Delsarte–Yudin and Cohn–Woo three-point bounds for 35 particles on the sphere S³ with the long-range repulsion −r

N = 35 classical particles lie on the unit sphere in ℝ⁴, and r is the chord between two. The energy E sums −r over all 595 pairs, and E₀ is its minimum.

Bounds are rounded outwards (lower ones down, upper ones up). The percentages that pairs and triples leave or close come from the printed bounds, and shares of the slack are rounded so that they add up.

With t = x·y = 1 − r²/2, a pair has f(t) = −(2 − 2t)^(1/2). The zonal polynomials of S³ are P₁ = t, P₂ = (4t² − 1)/3, P₃ = 2t³ − t, P₄ = (16t⁴ − 12t² + 1)/5, P₅ = (16t⁵ − 16t³ + 3t)/3, P₆ = (64t⁶ − 80t⁴ + 24t² − 1)/7, P₇ = 16t⁷ − 24t⁵ + 10t³ − t, … By the addition theorem, each structure factor S_k = 1 + (2/35) Σ_pairs P_k(t) is a sum of squares. For h = Σ c_k P_k,
E = 612.5 c₀ − 17.5 h(1) + Σ_pairs (f − h) + 17.5 Σ_(k≥1) c_k S_k,
so E₀ ≥ 612.5 c₀ − 17.5 h(1) if h ≤ f and c₁, c₂, … ≥ 0.

Where should h touch f? The uniform moments are ⟨t^j⟩ = 0, 1/4, 0, 1/8, 0, 5/64, 0, … If S₁ to S_m vanished, a particle's 34 partners would have Σ t^j = 35⟨t^j⟩ − 1 = −1, 31/4, −1, 27/8, −1, 111/64, −1, … up to j = m. Rule m, the Gauss or Radau quadrature for these sums, puts w partners at each root t of a polynomial. As f's derivatives are nonnegative, its Hermite interpolant there is an h ≤ f. Each has c_k ≥ 0, and proves E₀ ≥ 17.5 Σ w f. The last column is the rule's own 1 + Σ w P_(m+1)(t), which no real configuration can make negative. All entries are calculated from the unrounded t and w.
m | polynomial | t (w) | f(t) | lower bound | S_(m+1)
1 | 34t + 1 | −1/34 (34) | −1.435 | −853.8 | −10
2 | (t + 1)(44t − 9) | −1 (6.6), 0.205 (27.4) | −2.000, −1.261 | −835.85 | −11
3 | 40t² + 4t − 9 | −0.527 (16.27), 0.427 (17.73) | −1.748, −1.071 | −829.69 | −4.9
4 | (t + 1)(54t² − 10t − 9) | −1 (2.23), −0.326 (17.93), 0.511 (13.84) | −2.000, −1.629, −0.9887 | −828.507 | −4.3
5 | 42t³ + 12t² − 17t − 2 | −0.744 (7.27), −0.112 (15.88), 0.570 (10.85) | −1.868, −1.491, −0.9270 | −828.0700 | −1.2
6 | (t + 1)(48t³ + 6t² − 18t − 1) | −1 (0.7), −0.652 (8.35), −0.055 (14.71), 0.581 (10.23) | −2.000, −1.817, −1.453, −0.9149 | −828.0232 | 1.8
At m = 7, 16t⁴ + 32t³ − 12t − 1 has a root outside (−1, 1). Rule 6 has S₈ = 5.4, S₉ = −1.4, S₁₀ = −0.43, S₁₁ = 0.81, S₁₂ = 1.5. Imposing S_k ≥ 0 up to k = 22 gives −828.0140.

For an explicit h of degree 6, round the nodes to −1, −0.7, −0.7, −0.1, −0.1, 0.6, 0.6 (doubled where h is tangent). Calculated unrounded and shown to 7 decimals, f's divided differences are
order 0: −2, −1.8439089, −1.8439089, −1.4832397, −1.4832397, −0.8944272, −0.8944272
order 1: 0.5203037, 0.5423261, 0.6011153, 0.6741999, 0.8411607, 1.118034
order 2: 0.0734082, 0.097982, 0.1218076, 0.2385155, 0.3955332
order 3: 0.0273042, 0.0397093, 0.0897753, 0.224311
order 4: 0.0137835, 0.0385123, 0.103489
order 5: 0.0154555, 0.0499821
order 6: 0.0215791
h = −2 + 0.5203037(t + 1) + 0.0734082(t + 1)(t + 0.7) + 0.0273042(t + 1)(t + 0.7)² + 0.0137835(t + 1)(t + 0.7)²(t + 0.1) + 0.0154555(t + 1)(t + 0.7)²(t + 0.1)² + 0.0215791(t + 1)(t + 0.7)²(t + 0.1)²(t − 0.6)
= −1.4142438 + 0.7064605t + 0.1730569t² + 0.0869807t³ + 0.0716627t⁴ + 0.0586137t⁵ + 0.0215791t⁶
= −1.3603359 + 0.7682676 P₁ + 0.1792066 P₂ + 0.0727972 P₃ + 0.0308239 P₄ + 0.0109901 P₅ + 0.0023602 P₆.
Here f − h = (t + 1)(t + 0.7)²(t + 0.1)²(t − 0.6)² f⁽⁷⁾(ξ)/5040 ≥ 0, h(1) = −0.29589 and E₀ ≥ −828.028.

Could real particles follow rule 6? Call its shells A, B, C, D. The polynomials ℓ_a = Σ ℓ_ak P_k that are 1 on shell a and 0 on the others are −0.02 − 0.24 P₁ − 0.18 P₂ − 0.96 P₃, 0.3371 − 0.2282 P₁ + 1.3855 P₂ + 1.9507 P₃, 0.3103 − 0.5328 P₁ − 2.2367 P₂ − 1.3935 P₃, 0.3726 + 1.0009 P₁ + 1.0312 P₂ + 0.4029 P₃. Sums of their products would be uniform averages, so a pair in shell c, at t, would carry 35 Σ ℓ_ak ℓ_bk P_k(t)/n_k − ℓ_a(1)δ_bc − ℓ_b(1)δ_ac triangles with the other sides a and b, where n_k = 1, 4, 9, 16 counts harmonics. The table uses the unrounded t and ℓ, and takes each triangle on one of its sides.
ab on c | Gram determinant | count
AA on A | −4 | 0.42
AB on A | −2.727 | −1.034
AC on A | −1.113 | 1.156
AD on A | −0.175 | −0.842
BB on A | −1.698 | 2.662
BC on A | −0.499 | −3.507
BD on A | −0.005 | 10.231
CC on A | −0.012 | 16.094
CD on A | −0.277 | 0.972
DD on A | −1.353 | −0.127
BB on B | −0.826 | −0.655
BC on B | 0.101 | 3.432
BD on B | 0.307 | 4.352
CC on B | 0.566 | 6.696
CD on B | 0.276 | 4.88
DD on B | −0.541 | 0.144
CC on C | 0.991 | 4.765
CD on C | 0.659 | 4.383
DD on C | 0.284 | 3.035
DD on D | 0.379 | 4.761
The count is negative for AB on A, AD on A, BC on A, DD on A and BB on B. The count is positive, although a negative determinant forbids the triangle, for AA on A, AC on A, BB on A, BD on A, CC on A, CD on A and DD on B.

For three distinct particles x, y, z let u = x·y, v = x·z, p = y·z − uv and q = (1 − u²)(1 − v²). The zonal polynomials of the azimuths about x become Q₀ = 1, Q₁ = p, Q₂ = (3p² − q)/2, Q₃ = (5p³ − 3pq)/2, Q₄ = (35p⁴ − 30p²q + 3q²)/8, Q₅ = (63p⁵ − 70p³q + 15pq²)/8, … Averaged over triples, M_k[i, j] = 33⟨u^i v^j Q_k⟩ + ⟨u^(i+j) (1 − u²)^k⟩ is positive semidefinite, by the same addition theorem, and the Gram determinant requires q ≥ p². A semidefinite program adds this up to total degree D, and interval arithmetic verifies its bound.
D | moments | nearest shells t (w) with w > 0.06, uncertified | lower bound | seconds
12 | 101 | …, −0.69 (6.5), −0.36 (0.6), −0.28 (5), 0.01 (11.1), 0.59 (10) | −828.0139 | 0.6
14 | 146 | …, −0.3 (4.8), −0.02 (10.4), 0.16 (1.4), 0.58 (7.9), 0.62 (2) | −828.0092 | 2.0
16 | 203 | …, −0.21 (6.7), 0.05 (8.5), 0.38 (0.4), 0.59 (8.9), 0.64 (0.7) | −828.0035 | 7.5

The best of 1000 numerical descents has, numerically, 18 kinds of site, with t from −0.866 to 0.649. Its verified energy gives −828.0035 ≤ E₀ ≤ −827.9769. Random positions average −808.08, so the correlation energy (the amount that the upper bound saves) is 19.90. Pairs alone leave 0.19% of the correlation energy. Triples close 0.3% of that at D = 12, 12.9% at D = 14 and 28.3% at D = 16, leaving 0.13%.

At D = 16 the gain over pairs (uncertified) falls to 19% without M₁, 44% without M₂, 36% without M₃, 94% without M₄ and 94% without M₅. It stays above 95% without any one of q ≥ p² and M₀. These tests don't cover the other constraints. S₁ to S₁₀ are 0, 0, 0, 0, 0, 0.038, 2.7, 2.9, 0.61, 0 in the relaxed optimum (where 0 means under 10⁻⁴) and 1.6×10⁻⁹, 4.0×10⁻⁶, 2.4×10⁻⁵, 0.00026, 0.025, 0.058, 3.3, 1.8, 0.61, 0.77 in the trial. On the trial, the certificate's slack comes from penalized triangles (44%), M₄ (12%), the S_k (11%), M₃ (10%), M₂ (8%), M₅ (6%) and smaller terms (9%). No pair's slack can exceed the gap, so interval bounds on it show that a ground state has every r ≥ 0.25.